Five spins coupled to three boson modes

X and Z are Pauli matrices, a string is a product of them, and a₁, a₂ and a₃ annihilate bosons. Enclose the lowest eigenvalue E₀ of
  (a) H = −Z₁Z₂ − 2X₁ − X₂ − 3X₃ − 3X₄ − X₅ + a₁†a₁ + (a₁ + a₁†)(2Z₂ + Z₃) + a₂†a₂ + (a₂ + a₂†)(Z₂ + 2Z₄) + 2a₃†a₃ + (a₃ + a₃†)(−Z₄ + 2Z₅)
  (b) H = −2Z₁Z₂ − 2X₁ − X₂ − X₃ − 3X₄ − 3X₅ + 4a₁†a₁ + (a₁ + a₁†)(Z₂ + Z₃) + a₂†a₂ + (a₂ + a₂†)(2Z₂ + Z₄) + a₃†a₃ + (a₃ + a₃†)(Z₄ − Z₅)
  (c) H = Z₁Z₂ − 2X₁ − 3X₂ − 3X₃ − X₄ − X₅ + 4a₁†a₁ + (a₁ + a₁†)(Z₂ + Z₃) + 2a₂†a₂ + (a₂ + a₂†)(Z₂ − Z₄) + 4a₃†a₃ + (a₃ + a₃†)(Z₄ + Z₅)
  (d) H = −2Z₁Z₂ − 3X₁ − 2X₂ − 3X₃ − 3X₄ − 4X₅ + 4a₁†a₁ + (a₁ + a₁†)(Z₂ + 2Z₃) + 2a₂†a₂ + (a₂ + a₂†)(2Z₂ + Z₄) + 2a₃†a₃ + (a₃ + a₃†)(−Z₄ − Z₅)

Bounds are rounded outwards (lower ones down, upper ones up). Percentages come from the rounded numbers as printed.

(a) A mode of frequency ω that couples to a spin operator Q has ωa†a + (a + a†)Q = ω(a + Q/ω)†(a + Q/ω) − Q²/ω. The first term is nonnegative, and is dropped. Here Q²/ω is
  (2Z₂ + Z₃)²/1 = 5 + 4Z₂Z₃, for a₁
  (Z₂ + 2Z₄)²/1 = 5 + 4Z₂Z₄, for a₂
  (−Z₄ + 2Z₅)²/2 = 5/2 − 2Z₄Z₅, for a₃
so H ≥ −25/2 + K, with K = −Z₁Z₂ − 2X₁ − X₂ − 3X₃ − 3X₄ − X₅ − 4Z₂Z₃ − 4Z₂Z₄ + 2Z₄Z₅. On any set of mutually anticommuting strings P, Σ⟨P⟩² ≤ 1, because the operator Σ⟨P⟩P has the mean Σ⟨P⟩² and squares to that same number. These inequalities can be added with weights. The weighted sets
  3 × {Z₁Z₂, X₁}
  6 × {X₃, Z₂Z₃}
  2 × {X₂, Z₂Z₄}
  5 × {X₄, Z₂Z₄}
  1 × {X₄, Z₄Z₅}
  2 × {X₅, Z₄Z₅}
add up to 3⟨Z₁Z₂⟩² + 3⟨X₁⟩² + 2⟨X₂⟩² + 6⟨X₃⟩² + 6⟨X₄⟩² + 2⟨X₅⟩² + 6⟨Z₂Z₃⟩² + 7⟨Z₂Z₄⟩² + 3⟨Z₄Z₅⟩² ≤ 19. By Cauchy–Schwarz, with each squared coupling divided by its coefficient in that sum,
  ⟨K⟩² ≤ 19·(1/3 + 4/3 + 1/2 + 9/6 + 9/6 + 1/2 + 16/6 + 16/7 + 4/3) = 4769/21,
so E₀ ≥ −27.5697.

For an upper bound, give the spins (⟨Z⟩, ⟨X⟩) = (0.6, 0.8), (1, 0), (0.8, 0.6), (0.96, 0.28), (−0.96, 0.28), so that ⟨Q⟩ is 2.8 for a₁, 2.92 for a₂ and −2.88 for a₃. A coherent state with a = −⟨Q⟩/ω adds −⟨Q⟩²/ω, and ⟨H⟩ = −0.6 − 2·0.8 − 3·0.6 − 3·0.28 − 0.28 − 7.84 − 8.5264 − 0.5·8.2944 = −25.6336.

Hence −27.5697 ≤ E₀ ≤ −25.6336, a gap of 7.6% of the trial energy's depth below the mean over all spin states with no bosons (at 0).

(b) Here Q²/ω is
  (Z₂ + Z₃)²/4 = 1/2 + (1/2)Z₂Z₃, for a₁
  (2Z₂ + Z₄)²/1 = 5 + 4Z₂Z₄, for a₂
  (Z₄ − Z₅)²/1 = 2 − 2Z₄Z₅, for a₃
so H ≥ −15/2 + K, with K = −2Z₁Z₂ − 2X₁ − X₂ − X₃ − 3X₄ − 3X₅ − (1/2)Z₂Z₃ − 4Z₂Z₄ + 2Z₄Z₅. The weighted sets
  5 × {Z₁Z₂, X₁}
  2 × {X₃, Z₂Z₃}
  3 × {X₂, Z₂Z₄}
  8 × {X₄, Z₂Z₄}
  7 × {X₅, Z₄Z₅}
add up to 5⟨Z₁Z₂⟩² + 5⟨X₁⟩² + 3⟨X₂⟩² + 2⟨X₃⟩² + 8⟨X₄⟩² + 7⟨X₅⟩² + 2⟨Z₂Z₃⟩² + 11⟨Z₂Z₄⟩² + 7⟨Z₄Z₅⟩² ≤ 25. By Cauchy–Schwarz,
  ⟨K⟩² ≤ 25·(4/5 + 4/5 + 1/3 + 1/2 + 9/8 + 9/7 + (1/4)/2 + 16/11 + 4/7) = 161585/924,
so E₀ ≥ −20.7241.

For an upper bound, give the spins (⟨Z⟩, ⟨X⟩) = (0.6, 0.8), (1, 0), (0.6, 0.8), (0.96, 0.28), (−0.8, 0.6), so that ⟨Q⟩ is 1.6 for a₁, 2.96 for a₂ and 1.76 for a₃. Then ⟨H⟩ = −2·0.6 − 2·0.8 − 0.8 − 3·0.28 − 3·0.6 − 0.25·2.56 − 8.7616 − 3.0976 = −18.7392.

Hence −20.7241 ≤ E₀ ≤ −18.7392, a gap of 11% of the trial energy's depth below the mean over all spin states with no bosons (at 0).

(c) Here Q²/ω is
  (Z₂ + Z₃)²/4 = 1/2 + (1/2)Z₂Z₃, for a₁
  (Z₂ − Z₄)²/2 = 1 − Z₂Z₄, for a₂
  (Z₄ + Z₅)²/4 = 1/2 + (1/2)Z₄Z₅, for a₃
so H ≥ −2 + K, with K = Z₁Z₂ − 2X₁ − 3X₂ − 3X₃ − X₄ − X₅ − (1/2)Z₂Z₃ + Z₂Z₄ − (1/2)Z₄Z₅. The weighted sets
  2 × {Z₁Z₂, X₁}
  1 × {Z₁Z₂, X₂}
  3 × {X₃, Z₂Z₃}
  2 × {X₂, Z₂Z₄}
  1 × {X₄, Z₂Z₄}
  1 × {X₅, Z₄Z₅}
add up to 3⟨Z₁Z₂⟩² + 2⟨X₁⟩² + 3⟨X₂⟩² + 3⟨X₃⟩² + ⟨X₄⟩² + ⟨X₅⟩² + 3⟨Z₂Z₃⟩² + 3⟨Z₂Z₄⟩² + ⟨Z₄Z₅⟩² ≤ 10. By Cauchy–Schwarz,
  ⟨K⟩² ≤ 10·(1/3 + 4/2 + 9/3 + 9/3 + 1 + 1 + (1/4)/3 + 1/3 + (1/4)/1) = 110,
so E₀ ≥ −2 − √110 ≥ −12.4881.

For an upper bound, give the spins (⟨Z⟩, ⟨X⟩) = (0.28, 0.96), (−0.6, 0.8), (0, 1), (0.96, 0.28), (0.6, 0.8), so that ⟨Q⟩ is −0.6 for a₁, −1.56 for a₂ and 1.56 for a₃. Then ⟨H⟩ = 0.28·(−0.6) − 2·0.96 − 3·0.8 − 3 − 0.28 − 0.8 − 0.25·0.36 − 0.5·2.4336 − 0.25·2.4336 = −10.4832.

Hence −12.4881 ≤ E₀ ≤ −10.4832, a gap of 19% of the trial energy's depth below the mean over all spin states with no bosons (at 0).

(d) Here Q²/ω is
  (Z₂ + 2Z₃)²/4 = 5/4 + Z₂Z₃, for a₁
  (2Z₂ + Z₄)²/2 = 5/2 + 2Z₂Z₄, for a₂
  (−Z₄ − Z₅)²/2 = 1 + Z₄Z₅, for a₃
so H ≥ −19/4 + K, with K = −2Z₁Z₂ − 3X₁ − 2X₂ − 3X₃ − 3X₄ − 4X₅ − Z₂Z₃ − 2Z₂Z₄ − Z₄Z₅. The weighted sets
  3 × {Z₁Z₂, X₁}
  1 × {Z₁Z₂, X₂}
  3 × {X₃, Z₂Z₃}
  1 × {X₂, Z₂Z₄}
  3 × {X₄, Z₂Z₄}
  4 × {X₅, Z₄Z₅}
add up to 4⟨Z₁Z₂⟩² + 3⟨X₁⟩² + 2⟨X₂⟩² + 3⟨X₃⟩² + 3⟨X₄⟩² + 4⟨X₅⟩² + 3⟨Z₂Z₃⟩² + 4⟨Z₂Z₄⟩² + 4⟨Z₄Z₅⟩² ≤ 15. By Cauchy–Schwarz,
  ⟨K⟩² ≤ 15·(4/4 + 9/3 + 4/2 + 9/3 + 9/3 + 16/4 + 1/3 + 4/4 + 1/4) = 1055/4,
so E₀ ≥ −19/4 − √1055/2 ≥ −20.9904.

For an upper bound, give the spins (⟨Z⟩, ⟨X⟩) = (0.6, 0.8), (0.96, 0.28), (0.6, 0.8), (0.8, 0.6), (0.28, 0.96), so that ⟨Q⟩ is 2.16 for a₁, 2.72 for a₂ and −1.08 for a₃. Then ⟨H⟩ = −2·0.6·0.96 − 3·0.8 − 2·0.28 − 3·0.8 − 3·0.6 − 4·0.96 − 0.25·4.6656 − 0.5·7.3984 − 0.5·1.1664 = −17.6008.

Hence −20.9904 ≤ E₀ ≤ −17.6008, a gap of 19% of the trial energy's depth below the mean over all spin states with no bosons (at 0).